One electron on the bare nuclei of C₅H₅NO₂ (SMILES O=COc1ccc[nH]1)

The 13 nuclei of C₅H₅NO₂ are fixed by this idealized Z-matrix, in bohr and degrees:
O1
C2 O1 2.3
O3 C2 2.55 O1 130
C4 O3 2.5 C2 121 O1 0
C5 C4 2.6 O3 135 C2 0
C6 C5 2.7 C4 108 O3 180
C7 C6 2.6 C5 107 C4 0
N8 C7 2.6 C6 108 C5 0
H9 C2 2.1 O1 123 O3 180
H10 C5 2.05 C4 126 O3 0
H11 C6 2.05 C5 127 C4 180
H12 C7 2.05 C6 131 C5 180
H13 N8 1.9 C4 124 O3 0
One nonrelativistic electron in ℝ³ has H = −½Δ − Σ Zᵢ/rᵢ in atomic units. We enclose the deepest levels of this ion, C₅H₅NO₂⁵⁷⁺.

Bounds are rounded outwards (lower ones down, upper ones up). Percentages come from the printed numbers.

Near a nucleus Z, the other 12 attract by Φ + U₁ + U₂ + …, where the multipole Uₗ has the angular mean square (Mₗrˡ)²/(2l+1), so M₁ is the field. Its 1s level should be near e = −Z²/2 − Φ. Distances are shown rounded, but all sums use them unrounded.
O1: Φ = 6/2.3 + 8/4.40 + 6/5.33 + 6/5.51 + 6/8.21 + 6/9.32 + 7/7.93 + 1/3.87 + 1/4.61 + 1/9.58 + 1/11.3 + 1/9.01 ≈ 9.679, so e ≈ −41.679. The fields, 1.1 from C2, 0.41 from O3, 0.21 from C4, 0.20 from C5 and 8 more, combine to M₁ = 2.01; M₂ = 0.566 and M₃ = 0.223.
C2: Φ = 8/2.3 + 8/2.55 + 6/4.40 + 6/5.66 + 6/8.21 + 6/8.66 + 7/6.75 + 1/2.1 + 1/5.59 + 1/9.92 + 1/10.6 + 1/7.43 ≈ 12.487, so e ≈ −30.487. The fields, 1.5 from O1, 1.2 from O3, 0.31 from C4, 0.23 from H9 and 8 more, combine to M₁ = 1.69; M₂ = 0.855 and M₃ = 0.420.
O3: Φ = 8/4.40 + 6/2.55 + 6/2.5 + 6/4.71 + 6/6.77 + 6/6.59 + 7/4.38 + 1/3.75 + 1/5.57 + 1/8.72 + 1/8.37 + 1/4.88 ≈ 12.127, so e ≈ −44.127. The fields, 0.96 from C4, 0.92 from C2, 0.41 from O1, 0.37 from N8 and 8 more, combine to M₁ = 1.68; M₂ = 0.669 and M₃ = 0.266.
C4: Φ = 8/5.33 + 6/4.40 + 8/2.5 + 6/2.6 + 6/4.29 + 6/4.26 + 7/2.61 + 1/6.09 + 1/4.15 + 1/6.27 + 1/6.19 + 1/3.997 ≈ 14.837, so e ≈ −32.837. The fields, 1.3 from O3, 1.0 from N8, 0.89 from C5, 0.33 from C7 and 8 more, combine to M₁ = 0.059; M₂ = 0.867 and M₃ = 0.349.
C5: Φ = 8/5.51 + 6/5.66 + 8/4.71 + 6/2.6 + 6/2.7 + 6/4.26 + 7/4.19 + 1/7.69 + 1/2.05 + 1/4.26 + 1/6.28 + 1/6.02 ≈ 12.993, so e ≈ −30.993. The fields, 0.89 from C4, 0.82 from C6, 0.40 from N8, 0.36 from O3 and 8 more, combine to M₁ = 1.61; M₂ = 0.561 and M₃ = 0.225.
C6: Φ = 8/8.21 + 6/8.21 + 8/6.77 + 6/4.29 + 6/2.7 + 6/2.6 + 7/4.21 + 1/10.2 + 2×1/4.24 + 1/2.05 + 1/6.04 ≈ 11.703, so e ≈ −29.703. The fields, 0.89 from C7, 0.82 from C5, 0.40 from N8, 0.33 from C4 and 8 more, combine to M₁ = 1.84; M₂ = 0.511 and M₃ = 0.227.
C7: Φ = 8/9.32 + 6/8.66 + 8/6.59 + 2×6/4.26 + 6/2.6 + 7/2.6 + 1/10.3 + 1/6.24 + 1/4.15 + 1/2.05 + 1/4.03 ≈ 11.816, so e ≈ −29.816. The fields, 1.0 from N8, 0.89 from C6, 0.33 from C5, 0.33 from C4 and 8 more, combine to M₁ = 1.93; M₂ = 0.550 and M₃ = 0.261.
N8: Φ = 8/7.93 + 6/6.75 + 8/4.38 + 6/2.61 + 6/4.19 + 6/4.21 + 6/2.6 + 1/8.12 + 1/6.18 + 1/6.19 + 1/4.06 + 1/1.9 ≈ 12.408, so e ≈ −36.908. The fields, 0.89 from C7, 0.88 from C4, 0.42 from O3, 0.34 from C5 and 8 more, combine to M₁ = 1.69; M₂ = 0.576 and M₃ = 0.261.

Cutting space into disjoint balls and their exterior, with Neumann conditions, lowers every level. For a nucleus alone in a ball of radius d, the slopes of hydrogen's regular s and p solutions at Zd give floors, in units of Z²: O (d = 0.7) has its first two levels above −0.503×64 and −0.181×64; N (d = 0.8) has its first two levels above −0.503×49 and −0.181×49; C (d = 0.8) has its first two levels above −0.509×36 and −0.193×36; H (d = 0.6) has no level under −2.557. In C4's ball the others attract by at most Σ Z/(distance − 0.8) ≈ 8/4.53 + 6/3.60 + 8/1.7 + 6/1.8 + 6/3.49 + 6/3.46 + 7/1.81 + 1/5.29 + 1/3.35 + 1/5.47 + 1/5.39 + 1/3.20, which rounds up to 20.0. The exterior's potential is harmonic, so it is lowest on some ball's surface. For each ball, here are that attraction, the floors under its first two levels, and the floor under the potential on its surface.
ball | others | first | second | surface
O1 | 11.9 | −44.1 | −23.5 | −23.4
C2, C5 | 16.9 | −35.3 | −23.9 | −24.4
O3 | 15.2 | −47.4 | −26.8 | −26.7
C4 | 20.0 | −38.4 | −27.0 | −27.5
C6 | 15.2 | −33.6 | −22.2 | −22.7
C7 | 15.5 | −33.9 | −22.5 | −23.0
N8 | 16.3 | −41.0 | −25.2 | −25.1
H13 (the worst H) | 15.5 | −18.1 | – | −17.2
So at most 8 levels lie under ρ = −27.5, set by C4's surface, and the ground energy is at least −47.4, against −1682 for the united atom.

With that count, Temple's lower bound lies about σ²/(−27.5 − e) under the energy of a trial function with variance σ². A plain 1s has σ² ≈ M₁²/Z² + 9M₂²/2Z⁴ + 45M₃²/Z⁶. The factor 1 + Σ Uₗ(1/(lZ²) + r/((l+1)Z)), over l ≤ L, cancels those multipoles and gains about 9M₁²/4Z⁴ + 15M₂²/2Z⁶ + 525M₃²/8Z⁸.
O1: σ² ≈ 2.01²/64 + 0.566²/910 + 0.223²/5825 ≈ 0.063, and with every remainder bounded it is at most 0.064, costing 0.064/14.2 = 0.0045. Polarizing gains 0.0022 + 9.2×10⁻⁶ + 1.9×10⁻⁷, and leaves σ² ≤ 0.00054, 5.2×10⁻⁵, 4.0×10⁻⁵ for L = 1, 2, 3.
C2: σ² ≈ 1.69²/36 + 0.855²/288 + 0.420²/1037 ≈ 0.082, and with every remainder bounded it is at most 0.084, costing 0.084/2.99 = 0.028. Polarizing gains 0.0050 + 0.00012 + 6.9×10⁻⁶, and leaves σ² ≤ 0.0032, 0.00054, 0.00028 for L = 1, 2, 3.
O3: σ² ≈ 1.68²/64 + 0.669²/910 + 0.266²/5825 ≈ 0.045, and with every remainder bounded it is at most 0.045, costing 0.045/16.6 = 0.0027. Polarizing gains 0.0016 + 1.3×10⁻⁵ + 2.8×10⁻⁷, and leaves σ² ≤ 0.00053, 3.5×10⁻⁵, 1.9×10⁻⁵ for L = 1, 2, 3.
C4: σ² ≈ 0.059²/36 + 0.867²/288 + 0.349²/1037 ≈ 0.0028, and with every remainder bounded it is at most 0.0030, costing 0.0030/5.34 = 0.00056. Polarizing gains 6.0×10⁻⁶ + 0.00012 + 4.8×10⁻⁶, and leaves σ² ≤ 0.0029, 0.00016, 1.7×10⁻⁵ for L = 1, 2, 3.
C5: σ² ≈ 1.61²/36 + 0.561²/288 + 0.225²/1037 ≈ 0.073, and with every remainder bounded it is at most 0.074, costing 0.074/3.49 = 0.021. Polarizing gains 0.0045 + 5.1×10⁻⁵ + 2.0×10⁻⁶, and leaves σ² ≤ 0.0017, 0.00026, 0.00019 for L = 1, 2, 3.
C6: σ² ≈ 1.84²/36 + 0.511²/288 + 0.227²/1037 ≈ 0.095, and with every remainder bounded it is at most 0.095, costing 0.095/2.20 = 0.043. Polarizing gains 0.0059 + 4.2×10⁻⁵ + 2.0×10⁻⁶, and leaves σ² ≤ 0.0017, 0.00036, 0.00029 for L = 1, 2, 3.
C7: σ² ≈ 1.93²/36 + 0.550²/288 + 0.261²/1037 ≈ 0.10, and with every remainder bounded it is at most 0.11, costing 0.11/2.32 = 0.047. Polarizing gains 0.0065 + 4.9×10⁻⁵ + 2.7×10⁻⁶, and leaves σ² ≤ 0.0020, 0.00045, 0.00036 for L = 1, 2, 3.
N8: σ² ≈ 1.69²/49 + 0.576²/534 + 0.261²/2614 ≈ 0.059, and with every remainder bounded it is at most 0.059, costing 0.059/9.41 = 0.0063. Polarizing gains 0.0027 + 2.1×10⁻⁵ + 7.8×10⁻⁷, and leaves σ² ≤ 0.00083, 9.2×10⁻⁵, 6.0×10⁻⁵ for L = 1, 2, 3.

Lehmann's method treats the 8 functions together: if (H−λ)(H−ρ) is negative on the span of m of them, m levels lie between λ and ρ. Terms between sites are bounded by Cauchy–Schwarz. This and Ritz's upper bounds take 1.5 s of interval arithmetic. The table has each level's enclosure without polarization, its widths before rounding as L grows, and the best enclosure.
level | near | L=0 | widths at L=1, 2, 3 | best | width/Φ
1 | O3 | [−44.1299, −44.1272] | 3×10⁻⁵, 2×10⁻⁶, 1×10⁻⁶ | [−44.1287615, −44.1287605] | 8×10⁻⁶%
2 | O1 | [−41.6832, −41.6786] | 4×10⁻⁵, 3×10⁻⁶, 2×10⁻⁶ | [−41.680931, −41.680927] | 4×10⁻⁵%
3 | N8 | [−36.9143, −36.9080] | 9×10⁻⁵, 9×10⁻⁶, 6×10⁻⁶ | [−36.910717, −36.910710] | 6×10⁻⁵%
4 | C4 | [−32.83791, −32.83735] | 0.0005, 3×10⁻⁵, 4×10⁻⁶ | [−32.837488, −32.837483] | 3×10⁻⁵%
5 | C5 | [−31.015, −30.993] | 0.0005, 7×10⁻⁵, 5×10⁻⁵ | [−30.99792, −30.99786] | 0.0005%
6 | C2 | [−30.515, −30.486] | 0.001, 0.0002, 9×10⁻⁵ | [−30.49188, −30.49178] | 0.0008%
7 | C7 | [−29.862, −29.816] | 0.0008, 0.0002, 0.0002 | [−29.8228, −29.8225] | 0.003%
8 | C6 | [−29.746, −29.702] | 0.0007, 0.0002, 0.0001 | [−29.7088, −29.7086] | 0.002%

The O levels spread over at least 2.44, from O3 up to O1. The C levels spread over at least 3.12, from C4 up to C6. To more digits C7's e is in [−29.8160374, −29.8160373], so level 7 lies between 0.00646 and 0.00677 below it. The balls' −47.4 was 7.4% too low.